Entropy of a four-state model with anisotropic exclusions on the square lattice

Each site of the infinite square lattice is in one of the states a, b, c, d. Neighbours along x may not form the pairs bd, cc, cd or dd, and neighbours along y may not form the pairs aa, ac, ad, cc or cd, in either order. All allowed configurations have weight 1. Bound κ = lim Z^(1/N), where Z sums these weights on a rectangle of N sites with free boundaries. The entropy per site is ln κ.

Bounds are rounded outwards (lower ones down, upper ones up), and the gaps between them come from the printed numbers.

Let λₙ and μₙ be the growth factors of Z per row on an open strip and on a cylinder, with rows of n sites along x. Building Z column by column instead uses a matrix S that is symmetric, because the weights are mirror symmetric. Rayleigh's principle for S, with half of a strip as trial vector, gives κ^(n−m) ≥ λₙ/λₘ for odd m < n, and tr Sⁿ gives κⁿ ≤ μₙ for even n (Calkin–Wilf).

Each growth factor is the top eigenvalue of a transfer matrix T. Rows equivalent under spatial symmetry form one class, as do those joined by a slash, which continue alike. Entry (i, j) sums the weights of all rows of class j that can follow one of class i. Rows that are forbidden, or that nothing can follow, are left out.

Strip of 1, on a/c, b, d: T = [0 1 0; 2 1 1; 0 1 1] has the characteristic factor x³ − 2x² − 2x + 2, so λ₁ ≈ 2.4812.
Strip of 2, on aa/ac/ad, ab/bc, bb: T = [0 0 1; 0 2 1; 5 4 1] has the characteristic factor x³ − 3x² − 7x + 10, so λ₂ ≈ 4.1110. Closing it changes nothing, so μ₂ = λ₂.
Strip of 3, on aaa/aac/aad/aca/ada/cac/cad/dad, aab/acb/bac/bad, aba/abc/cbc, abb/bbc, bab/bcb, bbb: T = [0 0 0 0 0 1; 0 0 0 2 0 1; 0 0 0 0 2 1; 0 4 0 2 2 1; 0 0 4 4 0 1; 11 8 4 4 2 1] maps (1, 2, 2, 4, 4, 8) to (8, 16, 16, 32, 32, 67), so 8 ≤ λ₃ ≤ 67/8. Numerically, λ₃ ≈ 8.1128.
Cylinder of 3, on aaa/aac/aad, aab/abc, abb/bbc, bbb: T = [0 0 0 1; 0 0 2 1; 0 3 4 1; 7 9 6 1] maps (5, 10, 19, 37) to (37, 75, 143, 276), so 37/5 ≤ μ₃ ≤ 143/19. Numerically, μ₃ ≈ 7.4967.
Strip of 4, on aaaa/aaac/aaad/aaca/aada/acac/acad/adac/adad/caac/caad/daad, aaab/aacb/acab/adab/baac/baad/bcac/bcad, aaba/aabc/abac/abad/abca/acbc/cabc/cbad, aabb/acbb/bbac/bbad, abab/abcb/babc/bcbc, abba/abbc/cbbc, abbb/bbbc, baab/bacb, babb/bbcb, bbbb: T = [0 0 0 0 0 0 0 0 0 1; 0 0 0 0 0 0 2 0 0 1; 0 0 0 0 0 0 0 0 2 1; 0 0 0 4 0 0 2 0 2 1; 0 0 0 0 4 0 2 0 2 1; 0 0 0 0 0 0 0 3 4 1; 0 8 0 4 4 0 2 3 4 1; 0 0 0 0 0 4 4 0 0 1; 0 0 8 4 4 4 4 0 2 1; 21 16 16 8 8 4 4 3 4 1] maps (1, 2, 2, 4, 4, 4, 8, 4, 8, 16) to (16, 32, 32, 64, 64, 60, 124, 64, 128, 257), so 60/4 ≤ λ₄ ≤ 257/16. Numerically, λ₄ ≈ 15.868.
Cylinder of 4, on aaaa/aaac/aaad/acac/acad/adad, aaab/aabc/abac/abad/acbc, aabb/abbc, abab/abcb/bcbc, abbb/bbbc, bbbb: T = [0 0 0 0 0 1; 0 0 0 0 2 1; 0 0 3 0 4 1; 0 0 0 4 4 1; 0 6 6 4 6 1; 17 24 12 8 8 1] maps (3, 6, 11, 12, 22, 44) to (44, 88, 165, 180, 326, 643), so 643/44 ≤ μ₄ ≤ 180/12. Numerically, μ₄ ≈ 14.812.

Each eigenvalue lies between a Rayleigh quotient and the largest ratio (Tv)ᵢ/vᵢ of a positive vector (Collatz–Wielandt), and what follows uses those enclosures unrounded, or the exact values. The table takes the best m, and gives the least gap so far in ln κ over the entropy, Δ ≈ 0.673 per site. The time at n = 5 includes finding μ₅.
n | m | κ ≥ | κ ≤ | gap/Δ | time
2 | 1 | 1.6568 | 2.0276 | 30% | <0.01 s
3 | 1 | 1.8082 | – | 17% | <0.01 s
4 | 3 | 1.9559 | 1.9618 | 0.45% | <0.01 s
5 | 3 | 1.9585 | – | 0.25% | 0.01 s
6 | 5 | 1.96051 | 1.96068 | 0.013% | 0.04 s
7 | 5 | 1.960587 | – | 0.0070% | 0.04 s
8 | 7 | 1.9606377 | 1.9606423 | 0.00035% | 1 s
9 | 7 | 1.9606397 | – | 0.00020% | 2 s

Parity matters here: λ₃/λ₂ = 1.973 exceeds κ and μ₃^(1/3) = 1.9571 is below κ. Strips and cylinders with rows along y give 1.941 ≤ κ ≤ 1.965 up to n = 6.

Altogether 1.9606397 ≤ κ ≤ 1.9606423, so 0.6732707 ≤ ln κ ≤ 0.6732722. With activities exp(∓0.005) for state a, μ₈ gives κ ≤ 1.9587801 and κ ≤ 1.9625109. By convexity, with κ ≥ 1.9606397, its share ρ of the sites obeys 0.1897 ≤ ρ ≤ 0.1908.